Ising model on the centred square lattice, with J₁, W₁, W₂ and h

The infinite centred square lattice consists of the integer points (x, y), of type A where x + y is even and B where it is odd, with metric R² = x² + y². Each site has a spin σ = ±1, and H = Σ J σᵢσⱼ + Σ W σᵢσⱼσₖ − Σ h σᵢ, counting each pair once, with couplings labelled by symmetry class. W₁ acts on every image of the right triangle (0,0), (1,0), (0,1) (2 per site). W₂ acts on every image of the right triangle (0,0), (1,0), (1,1) (2 per site).

class | R² | example | pairs per site
1 | 1 | (0,0) to (1,0), A–B | 2

Bound the ground-state energy per site, E₀, for (J₁, W₁, W₂, h) = (20, −1, −4, 1), (5, 2, 1, 35) and (−4, 1, −1, 3).

With spatial averages M = ⟨σ⟩, C = ⟨σᵢσⱼ⟩ and T = ⟨σᵢσⱼσₖ⟩, the energy per site is E = 2J₁C₁ + 2W₁T₁ + 2W₂T₂ − (1/2)hM_A − (1/2)hM_B. An inequality that holds in every state of a small cluster can be averaged over all the cluster's symmetry images. That makes it a linear constraint on these moments in any configuration, periodic or not. Below, a, b, c, … are the values on a cluster's sites, in order, and brackets give the classes of their pairs. Each step adds a constraint that the last optimum violates, and minimizes E again. The steps were picked from a wider search, with the final certificate known.

For (20, −1, −4, 1), E = −(1/2)M_A − (1/2)M_B + 40C₁ − 2T₁ − 8T₂. Term by term, E ≥ −51 at the moments (M_A, M_B, C₁, T₁, T₂) = (1, 1, −1, 1, 1).
On the pair a (0,0), b (1,0) [types AB; in class 1], L₁ = ⟨(1−a)(1−b)⟩ = 1 − M_A − M_B + C₁ ≥ 0. It was −2 at the last optimum; now linear programming gives E ≥ −50 at (1, −1, −1, 1, 1).
On the right triangle a (0,0), b (1,0), c (1,1) [types ABA], add these lines, whose means follow the arrows:
  −(a + c) → −2M_A
  ab + bc → 2C₁
  −2abc → −2T₂
Over 2³ states the least sum is −2, so L₂ = 1 − M_A + C₁ − T₂ ≥ 0. It was −2, but (−1, 1, −1, 1, 1) still reaches −50.
On (0,0), (1,0), (0,1) [types ABB], add:
  −(b + c) → −2M_B
  ab + ac → 2C₁
  −2abc → −2T₁
Over 2³ states the least sum is −2, so L₃ = 1 − M_B + C₁ − T₁ ≥ 0. It was −2; now E ≥ −49 at (−1, −1, −1, 1, 1).
On the sites of L₁, L₄ = ⟨(1+a)(1+b)⟩ = 1 + M_A + M_B + C₁ ≥ 0. It was −2; now E ≥ −46 at (−1, 1, −1, −1, 1).
The certificate is E + 46 = 2L₂ + 2L₃ + (3/2)L₄ + (69/2)(1 + C₁) + 6(1 − T₂), in which no term is negative. From above, a search of periodic cells suggests σ = −1 on type A and σ = +1 on type B. Per cell 4 of 4 pairs are antiparallel, which matches the optimum, so E₀ = −46.
Relative to the ordering energy (a uniformly random configuration’s energy minus this one’s), 46, the gap went 11%, 8.7%, 8.7%, 6.5%, 0, and dropping one constraint reopens it to 8.7% (L₂), 8.7% (L₃) or 6.5% (L₄). For general couplings the multipliers are −2W₁ on L₂, −2W₁ on L₃, (−4W₁ − h)/2 on L₄, (4J₁ + 12W₁ + h)/2 on (1 + C₁) and 2W₁ − 2W₂ on (1 − T₂). Varying h alone, the proof holds for −68 ≤ h ≤ 4.

For (5, 2, 1, 35), E = −(35/2)M_A − (35/2)M_B + 10C₁ + 4T₁ + 2T₂. With L₁ to L₄, E ≥ −31 at (1, 1, 1, −1, −1).
On the sites of L₃, add:
  −(b + c) → −2M_B
  −(ab + ac) → −2C₁
  2abc → 2T₁
Over 2³ states the least sum is −2, so L₅ = 1 − M_B − C₁ + T₁ ≥ 0. It was −2; now E ≥ −47/2 at (1, 0, 0, −1, −1).
On the sites of L₂, add:
  −(a + c) → −2M_A
  −(ab + bc) → −2C₁
  2abc → 2T₂
Over 2³ states the least sum is −2, so L₆ = 1 − M_A − C₁ + T₂ ≥ 0. It was −1; now E ≥ −43/2 at (1, 0, 0, −1, 0).
The certificate is E + 43/2 = (59/4)L₁ + (11/4)L₅ + 2L₆ + (3/4)(1 − M_A) + (5/4)(1 + T₁). Take σ = −1 only at (1,0), with periods (2,0), (0,2) (4-site √2×√2 cell). Per cell 4 of 8 pairs are antiparallel, which matches the optimum, so E₀ = −43/2.
Relative to the ordering energy, 43/2, the gap went 44%, 9.3%, 0, and dropping one constraint reopens it to 137% (L₁), 26% (L₅) or 9.3% (L₆). As T₂ = (1/2)L₁ − (1/2)L₅ + L₆ − (3/2)(1 − M_A) + (1/2)(1 + T₁), any configuration within ε of E₀ has −2ε ≤ T₂ ≤ (1/2)ε.

For (−4, 1, −1, 3), E = −(3/2)M_A − (3/2)M_B − 8C₁ + 2T₁ − 2T₂. With L₁ to L₆, E ≥ −12 at (1, −1, 1, −1, 1).
On the sites of L₁, L₇ = ⟨(1−a)(1+b)⟩ = 1 − M_A + M_B − C₁ ≥ 0. It was −2; now E ≥ −11 at (1, 1, 1, 1, 1).
The certificate is E + 11 = 2L₅ + (1/2)L₇ + (1 − M_A) + (11/2)(1 − C₁) + 2(1 − T₂). Take σ = +1 everywhere. Per cell 0 of 4 pairs are antiparallel, which matches the optimum, so E₀ = −11.
Relative to the ordering energy, 11, the gap went 9.1%, 0, and dropping one constraint reopens it to 36% (L₅) or 9.1% (L₇). For general couplings the multipliers are 2W₁ on L₅, (4W₁ − h)/2 on L₇, h − 2W₁ on (1 − M_A), (h − 4J₁ − 8W₁)/2 on (1 − C₁) and −2W₂ on (1 − T₂). Varying h alone, the proof holds for 2 ≤ h ≤ 4.

The searches whose results were kept took 0.4 s.